Seven quantum particles joined as a network of 11 bonds: bounds from springs

Seven distinguishable particles of mass 1, except that number 5 has mass 2, move in the three-dimensional continuum at zero total momentum. They are bonded along 12, 14, 15, 23, 24, 25, 34, 35, 45, 56, 57, and H = Σpᵢ²/2mᵢ + Σ_bonds v(r), with ħ = 1. Bound the ground-state energy E for v = ln r and v = r⁶.

Bounds are rounded outwards (lower ones down, upper ones up), and the constants in their formulas in the safe direction. Percentages come from the printed numbers.

If the kinetic energy is at least Σap², with each p conjugate to its bond, then E is at least the sum of the lowest levels e(a) of ap² + v. The naive split divides each particle's 1/2m equally among its bonds. Any springs kr²/2 on the bonds give a split that wastes nothing: if their ground state has ⟨r²⟩ = (3/2)D on a bond, then a = kD²/2 and p = Σₗ⟨rₗ·r⟩pₗ/⟨r²⟩ (optimized Hall–Post). In the tables D, a and e are rounded down in turn, and sums count each bond of a row. For k = 1 the normal modes' z = ω² solve (z − 1)²(z − 3)(z − 4)(z − 5)² = 0, and are 1, 1, 3, 4, 5, 5, so Σω = ΣD ≈ 10.20.
bonds | naive a | D | a
12, 14, 23, 34 | 1/6 + 1/8 = 7/24 | 0.95949 | 0.46031
15, 35 | 1/6 + 1/24 = 5/24 | 0.81714 | 0.33385
24 | 1/8 + 1/8 = 1/4 | 0.89442 | 0.39999
25, 45 | 1/8 + 1/24 = 1/6 | 0.75207 | 0.28280
56, 57 | 1/24 + 1/2 = 13/24 | 1.16666 | 0.68054

For v = ln r, scaling gives e(a) ≥ 1.04433 + (ln a)/2. The best springs obey k ∝ 1/D, solved by iteration (0.06 s) and rounded.
bond | naive e | e at k = 1 | tuned k | D | a | e
12 (×4) | 0.4282 | 0.6564 | 0.74 | 1.0768 | 0.4290 | 0.6211
15 (×2) | 0.2600 | 0.4957 | 0.9 | 0.8898 | 0.3562 | 0.5281
24 | 0.3511 | 0.5861 | 0.81 | 0.9877 | 0.3950 | 0.5798
25 (×2) | 0.1484 | 0.4128 | 1 | 0.8007 | 0.3205 | 0.4753
56 (×2) | 0.7377 | 0.8518 | 0.48 | 1.6649 | 0.6652 | 0.8404
Summing over bonds gives E ≥ 4.3561 (naive), 6.7323 (k = 1) and 6.7518 (tuned k). Parabolas α + 0.696 kr²/2 that touch v lie above it, so envelope theory gives Σα + (3/2)Σω ≤ −1.9598 + 13.1838 × √0.696, and E ≤ 9.0390. A Gaussian with variances sD has ⟨H⟩ ≤ 3.2960/s + 5.5 ln s + 4.3259, so E ≤ 7.0097 at s = 0.599. Write it as exp(−ρ²/4s). Any function of this hyperradius ρ sees at most −0.73245∇² + 11 ln ρ − 11.259 in 18 dimensions, the operator that reproduces those terms, so E ≤ 6.9600.
Thus 6.7518 ≤ E ≤ 6.9600. Relative to ⟨T⟩ = 5.5, the three splits fall short by 47%, 4.1% and 3.8%, and the envelope misses by 38%. Tuning the springs closes 9% of the gap left at k = 1.

For v = r⁶, scaling gives e(a) ≥ 4.33859 a^(3/4). The best springs obey k ∝ D², solved by iteration (0.06 s) and rounded.
bond | naive e | e at k = 1 | tuned k | D | a | e
12 (×4) | 1.721 | 2.4245 | 0.85 | 1.07917 | 0.49495 | 2.5601
15 (×2) | 1.337 | 1.9055 | 0.67 | 0.96255 | 0.31037 | 1.8040
24 | 1.533 | 2.1821 | 0.76 | 1.02463 | 0.39894 | 2.1778
25 (×2) | 1.131 | 1.6825 | 0.59 | 0.90609 | 0.24219 | 1.4978
56 (×2) | 2.739 | 3.2507 | 1 | 1.17484 | 0.69012 | 3.2850
Summing over bonds gives E ≥ 18.831 (naive), 25.5575 (k = 1) and 25.5918 (tuned k). Parabolas α + 4.31 kr²/2 that touch v lie below it, so envelope theory gives Σα + (3/2)Σω ≥ −9.499 + 13.734 × √4.31, and E ≥ 19.013. A Gaussian with variances sD has ⟨H⟩ ≤ 3.4338/s + 1324.9 s³, so E ≤ 26.706 at s = 0.171. Functions of its hyperradius see at most −0.76307∇² + 0.16729 ρ⁶ in 18 dimensions, so E ≤ 26.383.
Thus 25.5918 ≤ E ≤ 26.383. Relative to the best upper bound, the three splits fall short by 29%, 3.1% and 3.0%, and the envelope misses by 28%. Tuning the springs closes 4% of the gap left at k = 1.